A one-dimensional complex A₄B with contact forces

The real line holds four bosons A of mass 1 and charge −1 and one particle B of mass 5 and charge 2. H = Σpᵢ²/2mᵢ + Σgᵢⱼδ(xᵢ − xⱼ) over ten pairs (ħ = 1), with the charges' products g(AA) = 1 and g(AB) = −2. Is A₄B stable, and where is the bottom E of its spectrum?

Decimal bounds are rounded outwards (lower ones down, upper ones up). Percentages come from the printed bounds.

A pair of reduced mass μ has the cusp exp(−κ|x|), with κ = −μg: κ(AA) = −1 × 1/2 = −1/2 and κ(AB) = 2 × 5/6 = 5/3. So AB is bound at −½ × 5/3 × 2 = −5/3.

Hall–Post: the internal kinetic energy is the sum of the pairs' relative ones with weights (mᵢ + mⱼ)/9, and each weight divides that pair's energy. Dropping the AA repulsion leaves E ≥ −4 × (5/3)/(2/3) = −10.

Barta: E is at least the least Hψ/ψ of any positive ψ. The product ψ of the ten cusps cancels every δ, and decays in each gap at the rate a = Σκ of the pairs spanning it. With vᵢ = −∂ᵢ ln ψ/mᵢ, the three orderings up to reflection have
ordering | a | v | Hψ/ψ = −Σ½mv² | probability
AAAAB | 1/6, 4/3, 7/2, 20/3 | −1/6, −7/6, −13/6, −19/6, 4/3 | −1/72 − 49/72 − 169/72 − 361/72 − 40/9 = −25/2 | 2/187
AAABA | 1/6, 4/3, 7/2, 1/6 | −1/6, −7/6, −13/6, 2/3, 1/6 | −1/72 − 49/72 − 169/72 − 10/9 − 1/72 = −25/6 | 80/187
AABAA | 1/6, 4/3, 4/3, 1/6 | −1/6, −7/6, 0, 7/6, 1/6 | −1/72 − 49/72 − 49/72 − 1/72 = −25/18 | 105/187
The least value, in AAAAB, proves E ≥ −25/2 = −12.5000. The probabilities go as 1/Πa, halved for AABAA with no separate mirror image, and averaging gives E ≤ −275/102 ≤ −2.6960.

The v need not be a gradient. Squaring ∂ᵢ + mᵢvᵢ proves E ≥ −max Σ½mv² whenever the separation speeds of two neighbours, before and after their exchange, add up to at least −2g: −2 for AA and 4 for AB. The optimum rounds to this, with v reversed and negated in mirror images.
ordering | v | Σ½mv²
AAAAB | 0, −0.07, −1.07, −2.07, 0.64 | 3.74135
AAABA | 0, −0.95, −1.95, 0.27, 1.56 | 3.75155
AABAA | −0.78, −1.78, 0, 1.78, 0.78 | 3.7768
In AAABA, for instance, AA has 2 × (−0.95) = −1.9, AA has 2 × (−1) = −2, AB has 2.22 + 1.78 = 4 with AABAA and BA has 1.29 + 2.71 = 4 with AAAAB. Hence E ≥ −3.7768.

For an upper bound, let the rate in a gap depend freely on the two groups that it separates: a = 0.62 for A–A₃B, 5.5 for B–A₄, 1.9 for A₂–A₂B and 3.6 for AB–A₃.
ordering | probability | v | Σ½mv² | contacts Σga
AAAAB | 0.0547 | −0.62, −1.28, −1.7, −1.9, 1.1 | 7.286 | 0.62 + 1.9 + 3.6 − 11 = −4.88
AAABA | 0.4854 | −0.62, −1.28, −1.7, 0.596, 0.62 | 3.537 | 0.62 + 1.9 − 7.2 − 1.24 = −5.92
AABAA | 0.4599 | −0.62, −1.28, 0, 1.28, 0.62 | 2.023 | 0.62 − 3.8 − 3.8 + 0.62 = −6.36
The unrounded entries give E ≤ −3.0197, and sums of 3, 8 and 24 such functions, with identical particles told apart and then symmetrized, give −3.1097, −3.1819 and −3.2132 (15 s).

Against E ≤ −3.2132, relative gaps are 211% for Hall–Post, 289% for Barta and 17% for the unrounded v, whose bound is −3.7562 (10 ms). Dropping the AA repulsion lowers that to −6.791.

The same bound on the fragments gives thresholds of at least −3.3480 for A + A₃B, at least −2.7071 for A₂ + A₂B, −5/3 for AB + A₃ and 0 for B + A₄. The upper bound is not below the value for A + A₃B, so stability is left open.